The magnetization curve of the spin-½ Heisenberg trimerized chain

Each cell n ∈ ℤ has spins aₙ, bₙ and cₙ of length ½ (ħ = 1), and

H = H₀ − h Sᶻ_total, with H₀ = Σₙ [aₙ·bₙ + bₙ·cₙ + 0.5 cₙ·aₙ₊₁].

Bound M, the ground state's Sᶻ per cell, for h ≥ 0.

Bounds on energies, M and h are rounded outwards (lower ones down, upper ones up). Widths come from the printed bounds.

Let e(h) be the ground-state energy per cell. At h = 1.4, the translates of

K = 0.3 a₁·b₁ + 0.7 a₂·b₂ + b₁·c₁ + 0.5 c₁·a₂ − 0.3 aᶻ₁ − 1.1 aᶻ₂ − 0.9 bᶻ₁ − 0.5 bᶻ₂ − 1.4 cᶻ₁

add up to H. The lowest sectors of K begin at −1.277 for total Sᶻ = −½ (10 states), −1.678 for ½ (10), −1.669 for 3/2 (5) and −1.475 for 5/2 (1). So e(1.4) ≥ −1.678.

Below, L ≤ e comes in the same way from clusters of up to ten spins, with the best added operator that cancels between translates. These are separate certificates, which are not printed, and L(1.4) = −1.66429 improves on the bound from K. A matrix-product state with ⟨H₀⟩ ≤ ε and magnetization m (both rounded safely) gives e ≤ U = ε − hm, rounded up. Reversing all spins shows that M ≥ 0 for h > 0. A ground state at h is a trial state at h′, so (h′ − h)M ≤ U(h) − L(h′), and the best h′ on each side gives the last column. A cluster certificate proves M = 1.5 for h > 1.708.

h | ε | m | U | L | proved M
0 | −1.1341 | 0 | −1.1341 | −1.148 | within ±0.11
0.2 | −1.1225 | 0.1122 | −1.1449 | −1.156 | 0 to 0.24
0.4 | −1.0761 | 0.263 | −1.1813 | −1.191 | 0.12 to 0.42
0.6 | −0.96405 | 0.5 | −1.26405 | −1.26429 | 0.36 to 0.51
0.8 | −0.96405 | 0.5 | −1.36405 | −1.36428 | 0.4988 to 0.5004
1 | −0.96405 | 0.5 | −1.46405 | −1.46428 | 0.4994 to 0.5006
1.2 | −0.96405 | 0.5 | −1.56405 | −1.56428 | 0.4996 to 0.5012
1.4 | −0.96405 | 0.5 | −1.66405 | −1.66429 | 0.49 to 0.77
1.6 | −0.2278 | 0.9899 | −1.8116 | −1.8161 | 0.73 to 1.32
1.8 | 0.625 | 1.5 | −2.075 | −2.075 | 1.5

The trial energy −0.96405 − 0.5h exceeds L(0.6) by at most 0.00024 and L(1.4) by at most 0.00024, so 0.5 − 0.00024/(h − 0.6) ≤ M ≤ 0.5 + 0.00024/(1.4 − h) in between. For 0.8 ≤ h ≤ 1.2, this keeps M within 0.4988 to 0.5012, where 1/2 is 1/3 of saturation. The trial state at h = 0.6 has, averaged over n, ⟨aᶻₙ⟩ = 0.298, ⟨bᶻₙ⟩ = −0.097, ⟨cᶻₙ⟩ = 0.298, ⟨aₙ·bₙ⟩ = −0.487, ⟨bₙ·cₙ⟩ = −0.487 and ⟨cₙ·aₙ₊₁⟩ = 0.022.

At h = 1, the rows 0.6 and 1.4 give (−1.26429 + 1.46405)/0.4 ≤ M ≤ (−1.46405 + 1.66429)/0.4. That interval depends on the cluster (a run of sites in the order a₁, b₁, c₁, a₂, …) as follows. The row a₁…b₂ beats the −1.678 of K on the same cluster, because K has only simple weights and no other added operator.

best of up to three clusters of each length, by the sum of both L | L(0.6) | L(1.4) | M(1) | width, as a part of saturation | time
a₁…a₂ | −1.308 | −1.728 | 0.39 to 0.66 | 18% | 0.08 s
a₁…b₂ | −1.3 | −1.675 | 0.41 to 0.53 | 8.0% | 0.1 s
b₁…a₃ | −1.2724 | −1.6733 | 0.479 to 0.524 | 3.0% | 0.2 s
a₁…a₃ | −1.2664 | −1.666 | 0.494 to 0.505 | 0.73% | 0.3 s
a₁…b₃ | −1.2653 | −1.66501 | 0.4968 to 0.5024 | 0.37% | 0.7 s
a₁…c₃ | −1.26501 | −1.66501 | 0.4976 to 0.5024 | 0.32% | 2 s
first table (up to 10 spins) | −1.26429 | −1.66429 | 0.4994 to 0.5006 | 0.080% | 12 s

The rounded table can't prove an exactly flat plateau, but it limits how wide one can be. A state of magnetization M has ⟨H₀⟩ ≥ L + hM for every row of the first table. To be a ground state it must lie at or below every trial energy, which is possible only between the fields listed here for chosen values of M.

M | ⟨H₀⟩ ≥ | lowest h | highest h
0 | −1.148 | 0 | (−1.1225 + 1.148)/0.1122 ≤ 0.23
1/2 | −0.96428 | (−0.96428 + 1.0761)/(0.5 − 0.263) ≥ 0.47 | (−0.2278 + 0.96428)/(0.9899 − 0.5) ≤ 1.51
1 | −0.2161 | (−0.2161 + 0.96405)/(1 − 0.5) ≥ 1.49 | (0.625 + 0.2161)/(1.5 − 1) ≤ 1.69